Lowest level of an octomino with free, hard and attractive walls

· A B ·
C D E F
G · · ·
H · · ·

In the union of these 8 unit squares, a particle has the energy ∫|∇ψ|² + ∮αψ², so that ∂ψ/∂n + αψ = 0 on the boundary. Here α = −1.5 along the bottom of DEF and the right of B; α = ∞ (hard, ψ = 0) along the left of CGH, the bottom of H and the left of A; and α = 0 (free, or Neumann) on every other wall. Bound the lowest eigenvalue λ, in the continuum, and decide its sign. How does λ respond to a change of one wall?

Bounds are rounded outwards (lower ones down, upper ones up). Gaps come from the printed numbers.

Along a straight run of squares, the energy per unit probability is at least the lowest level of an interval with the same length and end coefficients.

direction | runs | length | α at the ends | level ≥
along x | AB | 2 | −1.5, ∞ | −2.228
along x | CDEF | 4 | 0, ∞ | 0.154
along x | G, H | 1 | 0, ∞ | 2.467
along y | AD, BE | 2 | −1.5, 0 | −2.272
along y | CGH | 3 | 0, ∞ | 0.274
along y | F | 1 | −1.5, 0 | −2.631

No square's two runs are cheaper than A's, so slicing gives λ ≥ −4.5.

From above, try a piecewise bilinear ψ with these corner values:

 ·  0  1  8  ·
 0  0  3  7  7
 0  2 11 17 20
 0  0  ·  ·  ·
 0  0  ·  ·  ·

Summed over A to H, ∫|∇ψ|² = (34 + 192 + 16 + 402 + 640 + 816 + 16 + 0)/6 = 1058/3 and ∫ψ² = (52 + 906 + 16 + 768 + 3568 + 6258 + 16 + 0)/36 = 2896/9. The integral of ψ² is 1942/3 where α = −1.5. So λ ≤ −5565/2896 ≤ −1.921.

Hersch's method gives each shared edge its own number p, and adds p∫ψ² over that edge to the energy on one side and −p∫ψ² on the other, which changes nothing in total. Each square then separates into intervals with these Robin coefficients at their ends (α at walls), and λ is at least the lowest square's level. The table gives each interval's two coefficients and its ground state, with rounded constants and coordinates measured within the square, and adds up the exact levels, each rounded down.

square | x ends: ground state | y ends: ground state | level ≥
A | (∞, −1.16): sinh(0.704x) | (−1.21, 0): cosh(1.38(1−y)) | −0.496 − 1.892 = −2.388
B | (1.16, −1.5): cosh(1.52x + 1.0) | (−0.08, 0): cosh(0.287(1−y)) | −2.309 − 0.083 = −2.392
C | (∞, −1.98): sinh(1.89x) | (2.2, 0): cos(1.11(1−y)) | −3.580 + 1.221 = −2.359
D | (1.98, −0.7): sinh(0.273x + 0.14) | (−1.5, 1.21): cosh(1.52(1−y) + 1.1) | −0.075 − 2.300 = −2.375
E | (0.7, −0.27): sin(0.459x + 0.58) | (−1.5, 0.08): cosh(1.61(1−y) + 0.050) | 0.210 − 2.599 = −2.389
F | (0.27, 0): cos(0.497(1−x)) | (−1.5, 0): cosh(1.62(1−y)) | 0.247 − 2.631 = −2.384
G | (∞, 0): sin(πx/2) | (2.25, −2.2): sinh(2.20y + 2.2) | 2.467 − 4.838 = −2.371
H | (∞, 0): sin(πx/2) | (∞, −2.25): sinh(2.19y) | 2.467 − 4.818 = −2.351

Hence λ ≥ −2.392, set by B. Subdividing tightens this. Each row below uses the optimal p on its grid for the lower bound, and Rayleigh–Ritz with piecewise biquadratic functions for the upper one. The best trial state's kinetic energy is 1.87. Graded parts grow as 1:3:5:… from both ends.

parts per side | numbers p | functions | lower | upper | gap/kinetic energy | time
1 | 8 | 37 | −2.385 | −2.337 | 2.6% | 8 ms
2 equal | 48 | 139 | −2.368 | −2.350 | 0.96% | 20 ms
4 graded | 224 | 535 | −2.3594 | −2.3540 | 0.29% | 40 ms
8 graded | 960 | 2095 | −2.3566 | −2.3548 | 0.096% | 0.1 s
16 graded | 3968 | 8287 | −2.35559 | −2.35502 | 0.030% | 0.5 s

The attraction pulls λ below zero, which the bilinear trial state is the first to prove.

With a single wall changed, the same two methods give these enclosures of λ, for seven of the ten walls.

wall | α | lower | upper
right of B | −1.5 → 0 | −2.238 | −2.236
bottom of DEF | −1.5 → 0 | −1.102 | −1.097
left of A | ∞ → 0 | −2.372 | −2.370
bottom of H | ∞ → 0 | −2.356 | −2.354
left of CGH | ∞ → 0 | −2.359 | −2.357
top of AB | 0 → ∞ | −2.273 | −2.271
top of F | 0 → ∞ | −1.792 | −1.769